Free energy of a spin-1 Heisenberg cluster of seven sites

Quantum spins a, b, c, d, e, f, g of size 1 have H = ΣJ S·S′ = a·b + b·c + b·e + b·g − (a·c + c·d + d·e + f·g). With ħ and Boltzmann's constant 1, bound F = −T ln Z at T = 3.

Bounds are rounded outwards (lower ones down, upper ones up), and the gaps between them come from the printed numbers.

There are 3⁷ = 2187 states. With X = S(S + 1) = 2, the means mₙ of Hⁿ over them are m₁ = 0, m₂ = ΣJ²XX′/3 = (4×2² + 4×2²)/3 = 32/3 and, with one triangle, abc, m₃ = (2/3)ΣΠ(JX) − ΣJ³XX′/6 = (2/3)(−8) − 0/6 = −16/3. Exact integer traces give the next ones as 2816/9, −11960/27, 368768/27, −2737336/81.

Adding angular momenta, b·(a + c + e + g) ≥ −5, −c·(a + d) ≥ −2, −d·e ≥ −1 and −f·g ≥ −1, so H ≥ −9. Likewise b·(a + c + e + g) ≤ 4, −c·(a + d) ≤ 3, −d·e ≤ 2 and −f·g ≤ 2, so H ≤ 11.

Z/2187 is the mean over the spectrum of φ(x) = exp(−(1/3)x), whose derivatives alternate in sign. A Gauss, Radau or Lobatto rule replaces the spectrum by a few weighted nodes with the same first K moments. It fixes none, one or both of those two ends as nodes, and the others are the roots of an orthogonal polynomial. By Hermite's remainder it overestimates Z if it has a node at −9, and otherwise underestimates it.
K = 2: Radau gives (32/275) φ(−9) + (243/275) φ(32/27) ≈ 2.3372 + 0.5953, so F ≥ −26.299.
   Radau gives (363/395) φ(−32/33) + (32/395) φ(11) ≈ 1.26966 + 0.00207, so F ≤ −23.791.
K = 3: Lobatto gives (556/7395) φ(−9) + 0.8877 φ(16/53) + (316/8505) φ(11) ≈ 1.510 + 0.803 + 0.001, so F ≥ −25.588.
   Gauss, from the roots of 6x² + 3x − 64, gives 0.4618 φ((−3 − √1545)/12) + 0.5382 φ((−3 + √1545)/12) ≈ 1.496 + 0.196, so F ≤ −24.648.
K = 4: Radau, from the roots of 1185x² − 2391x − 9104, gives (221/6775) φ(−9) + 0.5994 φ(−1.941) + 0.3680 φ(3.959) ≈ 0.655 + 1.145 + 0.098, so F ≥ −24.994.
   Radau, from the roots of 2085x² + 4689x − 18704, gives 0.34156 φ(−4.3237) + 0.64604 φ(2.0748) + 0.01240 φ(11) ≈ 1.443 + 0.324 + 0.0003, so F ≤ −24.779.
K = 5: Lobatto, from the roots of 647880x² − 285865x − 5285808, gives 0.02449 φ(−9) + 0.4949 φ(−2.644) + 0.4748 φ(3.085) + 0.005803 φ(11) ≈ 0.492 + 1.195 + 0.170 + 0.0001, so F ≥ −24.928.
   Gauss, from the roots of x³ + 1.169x² − 28.75x − 7.135, gives 0.15568 φ(−5.864) + 0.62827 φ(−0.2462) + 0.21605 φ(4.941) ≈ 1.099 + 0.682 + 0.042, so F ≤ −24.872.
K = 6: Radau, from the roots of x³ − 2.49406x² − 21.3580x + 21.0064, gives 0.01523 φ(−9) + 0.28325 φ(−4.0535) + 0.56572 φ(0.92106) + 0.1358 φ(5.626) ≈ 0.3059 + 1.0939 + 0.4162 + 0.0208, so F ≥ −24.895.
   Radau, from the roots of x³ + 3.315524x² − 23.92135x − 26.39180, gives 0.111732 φ(−6.40644) + 0.57631 φ(−1.0056) + 0.3094 φ(4.097) + 0.002523 φ(11) ≈ 0.9454 + 0.8058 + 0.0790 + 0.0001, so F ≤ −24.884.

Twenty traces took 3 s. Gaps are relative to −T ln 2187 − F, which is 1.82 at the last row's midpoint.
K | F ≥ | F ≤ | gap
6 | −24.895 | −24.884 | 0.60%
7 | −24.8918 | −24.8898 | 0.11%
8 | −24.89070 | −24.89037 | 0.018%
9 | −24.890604 | −24.890557 | 0.0026%
10 | −24.8905766 | −24.8905705 | 0.00034%
11 | −24.89057484 | −24.89057409 | 4.1×10⁻⁵%
For the lower bound at K = 6, the bond-by-bond floor −12 gives −24.902, and the floor −8.89 from a certified diagonalization gives −24.895.

The susceptibility has χT = tr M²e^(−H/T)/Z, with M = ΣSᶻ. The same rules bound that trace, on the spectrum weighted by M², and it is divided by the opposite bound on Z. The mean of M² over all states is ΣX/3 = 14/3, that of M²H is (2/9)ΣJXX′ = 0, and higher powers of H give 448/9, −1520/27, 13952/9, −1079920/243. With K = 12:
T | F ≥ | F ≤ | χT ≥ | χT ≤
12 | −92.734 | −92.733 | 4.669 | 4.670
6 | −47.049 | −47.048 | 4.692 | 4.693
3 | −24.891 | −24.890 | 4.863 | 4.864
3/2 | −14.988 | −14.987 | 5.740 | 5.742
3/4 | −11.26 | −11.23 | 7.42 | 7.64